The equation of state of the extended Hubbard model on a chain with 7-rings and five sites per cell

Spin-½ electrons move on an infinite one-dimensional lattice with sites A, B, C, D and E in each cell. Each cell's bonds, with the far end's cell offset in brackets, are of four types:
  α: A–B, C–E
  β: A–C
  γ: C–D, A–D(1)
  δ: E–B(1)
Coordination numbers are 3 for A and C, and 2 for B, D and E.

  H = Σ_bonds [−t T_ij + V n_i n_j] + Σ_sites U d_i,

with T_ij = Σ_σ (c†_iσ c_jσ + h.c.), n_i = n_i↑ + n_i↓ and d_i = n_i↑ n_i↓. Here t = 1, V = 0.5 and U = 2. Let e(n) be the ground-state energy per site at n electrons per site. What do bounds on it prove about the chemical potential, the charge gap at n = 2/5 and phase separation?

Bounds are rounded outwards (lower ones down, upper ones up), and the lines' intercepts down; a tiny safety margin can shift even round values. Percentages come from the printed numbers.

Lower bounds come from Anderson's argument. In a symmetry-averaged state equivalent terms have equal means, so one cell of H − μ Σ n_i has the same mean as any cluster operator h with the same total coefficient for each type of term. That mean is at least the lowest level of h over all particle numbers, or the sum of these if several clusters share h. The equivalent sites are A ~ C and B ~ E. The coefficients are optimized on the sites A0 B0 C0 D1 (I) and C0 E0 A1 B1 (II), and then on E0 A1 B1 C1 D1 E1 B2 D2, there with T_ij and S_i·S_j allowed on further pairs (S_i the spin at i), in 7 s a point. Sites are named by position, so B1 is site B of cell 1. Upper bounds are from matrix-product states of bond dimension up to 56. The gap between the two is given relative to the energy that the upper bound gains over uncorrelated sites, filled at random so as to minimize just the on-site terms.

At n = 2/5, with sites numbered from 1 as listed, the coefficients on four sites, at μ = −1.71, round to
  h on I = −0.86 T_12 − T_13 − 2 T_14 + 2.98 d_1 + 0.64 d_3 + 1.17 d_2 + 2 d_4 + 0.91 n_1 n_2 + 0.5 n_1 n_3 + n_1 n_4 + 2.08 n_1 + 0.6 n_3 + 0.55 n_2 + 1.71 n_4.
  h on II = −1.14(T_12 + T_34)/2 − T_24 + 0.38(d_1 + d_3)/2 + 2.83(d_2 + d_4)/2 + 0.09(n_1 n_2 + n_3 n_4)/2 + 0.5 n_2 n_4 + 0.74(n_1 + n_3)/2 + 2.87(n_2 + n_4)/2.
With 0, 1, 2, … electrons the lowest levels are about 0.00, −0.791, −0.790, 0.34, 1.88, 3.97, 6.86, 15.44, 26.31 on I; 0.00, −0.168, −0.165, 0.16, 0.57, 1.87, 3.63, 7.78, 12.79 on II. The proved minima give e ≥ [−0.7906 − 0.1685 − 1.71 × 2]/5 ≥ −0.876.

The table's other lower bounds, including all those on 8 sites, come from separate certificates that are not shown. Unless stated otherwise, what follows uses the better lower bound in each row. Each certificate holds at every density, as a line of slope μ below e(n).
n | lower bound, 4 sites | lower bound, 8 sites | upper bound | uncorrelated sites | gap | the better bound's line
1/5 | −0.497 | −0.475 | −0.444 | 0.024 | 6.6% | −0.055 − 2.103n
2/5 | −0.876 | −0.785 | −0.700 | 0.096 | 11% | −0.388 − 0.994n
3/5 | −1.041 | −0.910 | −0.807 | 0.216 | 10% | −0.892 − 0.03n
4/5 | −0.925 | −0.835 | −0.742 | 0.384 | 8.3% | −1.505 + 0.837n
1 | −0.613 | −0.580 | −0.397 | 0.600 | 18% | −3.334 + 2.754n
6/5 | −0.076 | 0.027 | 0.154 | 1.264 | 11% | −4.097 + 3.436n
7/5 | 0.677 | 0.798 | 0.915 | 1.976 | 11% | −5.32 + 4.37n
8/5 | 1.696 | 1.790 | 1.828 | 2.736 | 4.2% | −7.58 + 5.856n
9/5 | 2.976 | 3.021 | 3.041 | 3.544 | 4.0% | −8.611 + 6.462n
Exactly, e(0) = 0 and e(2) = 4.4.

Since e is convex, its slopes on either side of n lie between those of any chords to a lower and a higher density. The best chords give:
  n = 1/5: μ ≥ (−0.475 − 0)/0.2 ≥ −2.38 and μ ≤ (−0.700 + 0.475)/0.2 ≤ −1.12
  n = 2/5: μ ≥ (−0.785 + 0.444)/0.2 ≥ −1.71 and μ ≤ (−0.807 + 0.785)/0.2 ≤ −0.11
  n = 3/5: μ ≥ (−0.910 + 0.700)/0.2 ≥ −1.05 and μ ≤ (−0.742 + 0.910)/0.2 ≤ 0.84
  n = 4/5: μ ≥ (−0.835 + 0.807)/0.2 ≥ −0.14 and μ ≤ (−0.397 + 0.835)/0.2 ≤ 2.19
  n = 1: μ ≥ (−0.580 + 0.742)/0.2 ≥ 0.81 and μ ≤ (0.154 + 0.580)/0.2 ≤ 3.67
  n = 6/5: μ ≥ (0.027 + 0.397)/0.2 ≥ 2.12 and μ ≤ (0.915 − 0.027)/0.2 ≤ 4.44
  n = 7/5: μ ≥ (0.798 − 0.154)/0.2 ≥ 3.22 and μ ≤ (1.828 − 0.798)/0.2 ≤ 5.15
  n = 8/5: μ ≥ (1.790 − 0.915)/0.2 ≥ 4.37 and μ ≤ (3.041 − 1.790)/0.2 ≤ 6.26
  n = 9/5: μ ≥ (3.021 − 1.828)/0.2 ≥ 5.96 and μ ≤ (4.4 − 3.021)/0.2 ≤ 6.90
The charge gap at n = 2/5, the jump of the slope, is at most −0.11 + 1.71 = 1.6. Chords cannot show that it is positive.

If two densities coexist, e is linear between them. That rules out these pairs, and any that enclose them:
  0 and 2/5: mixed with weights 1/2 and 1/2, they have energy at least −0.393, but e(1/5) ≤ −0.444;
  1/5 and 3/5: mixed with weights 1/2 and 1/2, they have energy at least −0.693, but e(2/5) ≤ −0.700;
  2/5 and 1: mixed with weights 1/3 and 2/3, they have energy at least −0.649, but e(4/5) ≤ −0.742;
  3/5 and 6/5: mixed with weights 2/3 and 1/3, they have energy at least −0.598, but e(4/5) ≤ −0.742;
  4/5 and 7/5: mixed with weights 2/3 and 1/3, they have energy at least −0.291, but e(1) ≤ −0.397;
  1 and 8/5: mixed with weights 1/3 and 2/3, they have energy at least 1.000, but e(7/5) ≤ 0.915;
  7/5 and 9/5: mixed with weights 1/2 and 1/2, they have energy at least 1.909, but e(8/5) ≤ 1.828;
  8/5 and 2: mixed with weights 1/2 and 1/2, they have energy at least 3.095, but e(9/5) ≤ 3.041.

At a given μ the density minimizes e − μn. A line a + sn and a trial value Φ of e − μn then require a + (s − μ)n ≤ Φ.
  At μ = −0.5 the state with n = 3/5 reaches −0.507, so n ≥ (−0.507 + 0.055)/(−2.103 + 0.5) ≥ 0.28 and n ≤ (−0.507 + 1.505)/(0.837 + 0.5) ≤ 0.75.
  At μ = 1.5 the state with n = 4/5 reaches −1.942, so n ≥ (−1.942 + 0.892)/(−0.03 − 1.5) ≥ 0.68 and n ≤ (−1.942 + 3.334)/(2.754 − 1.5) ≤ 1.12.
  At μ = 3 the state with n = 6/5 reaches −3.446, so n ≥ (−3.446 + 1.505)/(0.837 − 3) ≥ 0.89 and n ≤ (−3.446 + 5.320)/(4.37 − 3) ≤ 1.37.
  At μ = 4.5 the state with n = 7/5 reaches −5.385, so n ≥ (−5.385 + 4.097)/(3.436 − 4.5) ≥ 1.21 and n ≤ (−5.385 + 7.580)/(5.856 − 4.5) ≤ 1.62.